Temple's inequality for a quadratic-plus-quartic potential on the half-line

(a) A particle on the half-line x > 0, with ψ(0) = 0, has H = −d²/dx² + V with V = 9x⁴ − x²/4 (ħ²/2m = 1). E₀ is its lowest energy. Enclose E₀ from the mean and variance of H in simple states, with a proved bound on the next level.
(b) As in (a), with V = 9x⁴ − x².
(c) As in (a), with V = 9x⁴ − 9x².

Bounds are rounded outwards (lower ones down, upper ones up), and energy variances are rounded up. Gaps and percentages come from the rounded numbers as printed.

(a) Writing ψ = xf(x) makes f a radial function in 3 dimensions, with ∇²f = f″ + 2f′/x and weight x².

Let E₁ be the next level. The harmonic potential V₀ = 16x² has levels eₙ = 4(4n + 3). Since
  V − V₀ + 59/8 = 9x⁴ − 65x²/4 + 59/8 = 9(x² − 65/72)² + 23/576 ≥ 0
min–max gives E₁ ≥ 28 − 59/8 = 165/8.

If E₁ ≥ ρ, then (H − E₀)(H − ρ) ≥ 0, so a state of mean energy η < ρ and variance σ² gives Temple's bounds η − σ²/(ρ − η) ≤ E₀ ≤ η. Take ρ = 165/8.

For f = φ = e^(−7x²/4), (H − 21/2)f = (9x⁴ − 25x²/2)φ. Averaging over the normalized φ², ⟨xⁿ⁺²⟩/⟨xⁿ⟩ = (n + 3)/7, so ⟨x²⟩ = 3/7, ⟨x⁴⟩ = 15/49, ⟨x⁶⟩ = 15/49 and ⟨x⁸⟩ = 135/343. Then
  (f, (H − 21/2)f) = ⟨9x⁴ − 25x²/2⟩ = 135/49 − 75/14 = −255/98
  ‖(H − 21/2)f‖² = ⟨81x⁸ − 225x⁶ + 625x⁴/4⟩ = 10935/343 − 3375/49 + 9375/196 = 14865/1372
so η = 21/2 − 255/98 = 387/49 and σ² = 14865/1372 − (255/98)² < 4.07. Thus E₀ ≥ 387/49 − 4.07/(165/8 − 387/49) > 7.57.

So 7.57 ≤ E₀ ≤ 7.90, a gap of 4.2% of the zero-point energy (7.80). Numerically (uncertified) E₀ ≈ 7.795. On the same scale the lower bound misses it by 2.9%, and the upper by 1.3%. Weinstein's η − σ, which is first order in σ, gives only E₀ ≥ 5.88 for this state.

(b) The harmonic potential V₀ = 16x² has levels eₙ = 4(4n + 3). Since
  V − V₀ + 65/8 = 9x⁴ − 17x² + 65/8 = 9(x² − 17/18)² + 7/72 ≥ 0
min–max gives E₁ ≥ 28 − 65/8 = 159/8.

Take ρ = 159/8.

For f = φ = e^(−7x²/4), (H − 21/2)f = (9x⁴ − 53x²/4)φ. Averaging over the normalized φ², ⟨xⁿ⁺²⟩/⟨xⁿ⟩ = (n + 3)/7, so ⟨x²⟩ = 3/7, ⟨x⁴⟩ = 15/49, ⟨x⁶⟩ = 15/49 and ⟨x⁸⟩ = 135/343. Then
  (f, (H − 21/2)f) = ⟨9x⁴ − 53x²/4⟩ = 135/49 − 159/28 = −573/196
  ‖(H − 21/2)f‖² = ⟨81x⁸ − 477x⁶/2 + 2809x⁴/16⟩ = 10935/343 − 7155/98 + 42135/784 = 69225/5488
so η = 21/2 − 573/196 = 1485/196 and σ² = 69225/5488 − (573/196)² < 4.07. Thus E₀ ≥ 1485/196 − 4.07/(159/8 − 1485/196) > 7.24.

So 7.24 ≤ E₀ ≤ 7.58, a gap of 4.5% of the zero-point energy (7.49). Numerically (uncertified) E₀ ≈ 7.464. On the same scale the lower bound misses it by 3.0%, and the upper by 1.5%. Weinstein's η − σ, which is first order in σ, gives only E₀ ≥ 5.55 for this state.

(c) The harmonic potential V₀ = 9x² has levels eₙ = 3(4n + 3). Since
  V − V₀ + 9 = 9x⁴ − 18x² + 9 = 9(x² − 1)² ≥ 0
min–max gives E₁ ≥ 21 − 9 = 12.

Take ρ = 12.

For f = φ = e^(−3x²/2), (H − 9)f = (9x⁴ − 18x²)φ. Averaging over the normalized φ², ⟨xⁿ⁺²⟩/⟨xⁿ⟩ = (n + 3)/6, so ⟨x²⟩ = 1/2, ⟨x⁴⟩ = 5/12, ⟨x⁶⟩ = 35/72 and ⟨x⁸⟩ = 35/48. Then
  (f, (H − 9)f) = ⟨9x⁴ − 18x²⟩ = 15/4 − 9 = −21/4
  ‖(H − 9)f‖² = ⟨81x⁸ − 324x⁶ + 324x⁴⟩ = 945/16 − 315/2 + 135 = 585/16
so η = 9 − 21/4 = 15/4 and σ² = 585/16 − (21/4)² = 9. Thus E₀ ≥ 15/4 − 9/(12 − 15/4) = 117/44 > 2.659.

For f = (1 + 2x²)φ with φ = e^(−9x²/4), (H − 3)f = (18x⁶ − 99x⁴/2 + 111x²/4 − 3/2)φ. Averaging over the normalized φ², ⟨xⁿ⁺²⟩/⟨xⁿ⟩ = (n + 3)/9, so ⟨x²⟩ = 1/3, ⟨x⁴⟩ = 5/27, ⟨x⁶⟩ = 35/243, ⟨x⁸⟩ = 35/243, ⟨x¹⁰⟩ = 385/2187 and ⟨x¹²⟩ = 5005/19683. Then
  ‖f‖² = ⟨4x⁴ + 4x² + 1⟩ = 20/27 + 4/3 + 1 = 83/27
  (f, (H − 3)f) = ⟨36x⁸ − 81x⁶ + 6x⁴ + 99x²/4 − 3/2⟩ = 140/27 − 35/3 + 10/9 + 33/4 − 3/2 = 149/108
  ‖(H − 3)f‖² = ⟨324x¹² − 1782x¹⁰ + 13797x⁸/4 − 11205x⁶/4 + 14697x⁴/16 − 333x²/4 + 9/4⟩ = 20020/243 − 8470/27 + 17885/36 − 14525/36 + 8165/48 − 111/4 + 9/4 = 25741/3888
so η = 3 + (149/108)/(83/27) = 1145/332 and σ² = (25741/3888)/(83/27) − (149/332)² < 1.96. Thus E₀ ≥ 1145/332 − 1.96/(12 − 1145/332) > 3.219.

So 3.219 ≤ E₀ ≤ 3.449, a gap of 4.1% of the zero-point energy (5.61). Numerically (uncertified) E₀ ≈ 3.3590. On the same scale the lower bounds 2.659 and 3.219 miss it by 12% and 2.5%, and the upper bounds 3.750 and 3.449 by 7.0% and 1.6%. Weinstein's η − σ, which is first order in σ, gives only E₀ ≥ 2.048 for the last state.